Lower bounds from smaller clusters, for a biexciton with hole mass 1 and electron masses 10 and 5 in a plane

Four point charges move in a continuous plane, with H = Σ pᵢ²/2mᵢ + Σᵢ<ⱼ qᵢqⱼ/rᵢⱼ and ħ = 1. Particles 1 to 4 have charges −1, −1, +1, +1 and masses 10, 5, 1, 1. E is the bottom of the spectrum, at zero total momentum, with identical particles symmetric in space. Labels such as 13 name groups of particles. Bound E by splitting H.

Bounds are rounded outwards (lower ones down, upper ones up). Gaps, and percentages of them, come from the printed numbers.

If H is split into pieces, E is at least the sum of their ground energies. An attraction −g/r with kinetic energy νk²/2, where the momentum k is conjugate to the separation, has the ground energy −2g²/ν. An isolated pair has ν = 1/mᵢ + 1/mⱼ:
attracting pairs | g | ν | energy alone
13, 14 | 1 | 1.1 | −20/11
23, 24 | 1 | 1.2 | −5/3

Drop the repulsions (12, 34) and divide each particle's kinetic energy equally among its attractions. Rounded down, the pairs get ν₁₃ = ν₁₄ = 0.55; ν₂₃ = ν₂₄ = 0.6, so E ≥ −2[2 × 1/0.55 + 2 × 1/0.6] ≥ −13.940. Tuning the shares was found to gain under 1%.

At zero total momentum p₁ can be eliminated, and any combination Σcₙpₙ with cⱼ − cᵢ = 1 (and c₁ = 0) is conjugate to the separation of i and j. A semidefinite program picks
k₁₃ = 0.28p₂ + p₃ + 0.15p₄, ν₁₃ = 0.734
k₁₄ = 0.28p₂ + 0.15p₃ + p₄, ν₁₄ = 0.734
k₂₃ = −0.34p₂ + 0.66p₃ − 0.12p₄, ν₂₃ = 0.766
k₂₄ = −0.34p₂ − 0.12p₃ + 0.66p₄, ν₂₄ = 0.766
To three decimals, Σνk² is 0.292p₂² + 1.095p₃² + 1.095p₄² + 0.191p₂·p₃ + 0.191p₂·p₄ + 0.198p₃·p₄, and twice the kinetic energy is 0.3p₂² + 1.1p₃² + 1.1p₄² + 0.2p₂·p₃ + 0.2p₂·p₄ + 0.2p₃·p₄. Unrounded, the latter minus the former is positive semidefinite. So E ≥ −2[2 × 1/0.734 + 2 × 1/0.766] ≥ −10.672.

A triple can also keep part of a repulsion. Each takes a positive part of the kinetic form, which fixes its three ν (rounded here, with their shares of the isolated values; the rest of each is spent in triples that lack that pair). Its energy is at least inf (hφ)/φ for its Hamiltonian h and any φ > 0 (Barta). Here log φ is a polynomial of 255 terms in compactified distances, and Bernstein expansions verify the infimum. With optimized shares:
134: potential −0.41/r₁₃ − 0.41/r₁₄ + 0.51/r₃₄, with ν₁₃ = 0.3267 (30%), ν₁₄ = 0.3267 (30%), ν₃₄ = 0.2410 (12%). Its pair 13 alone would have −1.029, and the triple is above −1.0488.
234: potential −0.37/r₂₃ − 0.37/r₂₄ + 0.49/r₃₄, with ν₂₃ = 0.3192 (27%), ν₂₄ = 0.3192 (27%), ν₃₄ = 0.0952 (4.8%). Its pair 23 alone would have −0.8578, and the triple is above −0.8692.
123 (and likewise 124): potential −0.59/r₁₃ − 0.63/r₂₃ + 0.5/r₁₂, with ν₁₃ = 0.7017 (64%), ν₂₃ = 0.7639 (64%), ν₁₂ = 0.0382 (13%). Its pair 23 alone would have −1.039, and the triple is above −1.4852.
So E ≥ −1.0488 − 0.8692 − 2 × 1.4852 ≥ −4.889.

From above, 200 correlated Gaussians give E ≤ −3.990, in ball arithmetic. Relative to that energy:
pieces | E ≥ | gap | seconds
pairs, equal shares | −13.940 | 249% | –
pairs, mixed momenta | −10.672 | 167% | 0.02
triples | −4.889 | 23% | 100
Thus −4.889 ≤ E ≤ −3.990, from the row for triples. Triples close 87% of the gap that pairs leave.

The rest is uncertified. The triples' own trial energies add up to −4.830, so up to about 6.6% of their gap comes from bounding them, and the rest from the splitting. With the repulsions dropped, the best triples would give about −9.94. In the Gaussian state the repulsion is 1.70 (12) and 1.63 (34), or 50% of the pairs' gap of 6.682. Each triple's mean in that state exceeds its bound. The last column is the loss, relative to |E|, of the best splitting without that triple and its copies.
triple | mean | excess, over all copies | loss without it
134 | −0.7431 | 0.3057 | 11%
234 | −0.5514 | 0.3178 | 11%
123 (×2) | −1.3479 | 0.2746 | 70%

The relaxations' optimal ⟨1/r⟩, beside the Gaussian state's:
pairs | coupling | pairs' optimum | triples' optimum | Gaussians
12 | +1 | dropped | 1.6 | 1.70
13, 14 | −1 | 5.45 | 3.2 | 2.93
23, 24 | −1 | 5.22 | 3.0 | 2.73
34 | +1 | dropped | 1.0 | 1.63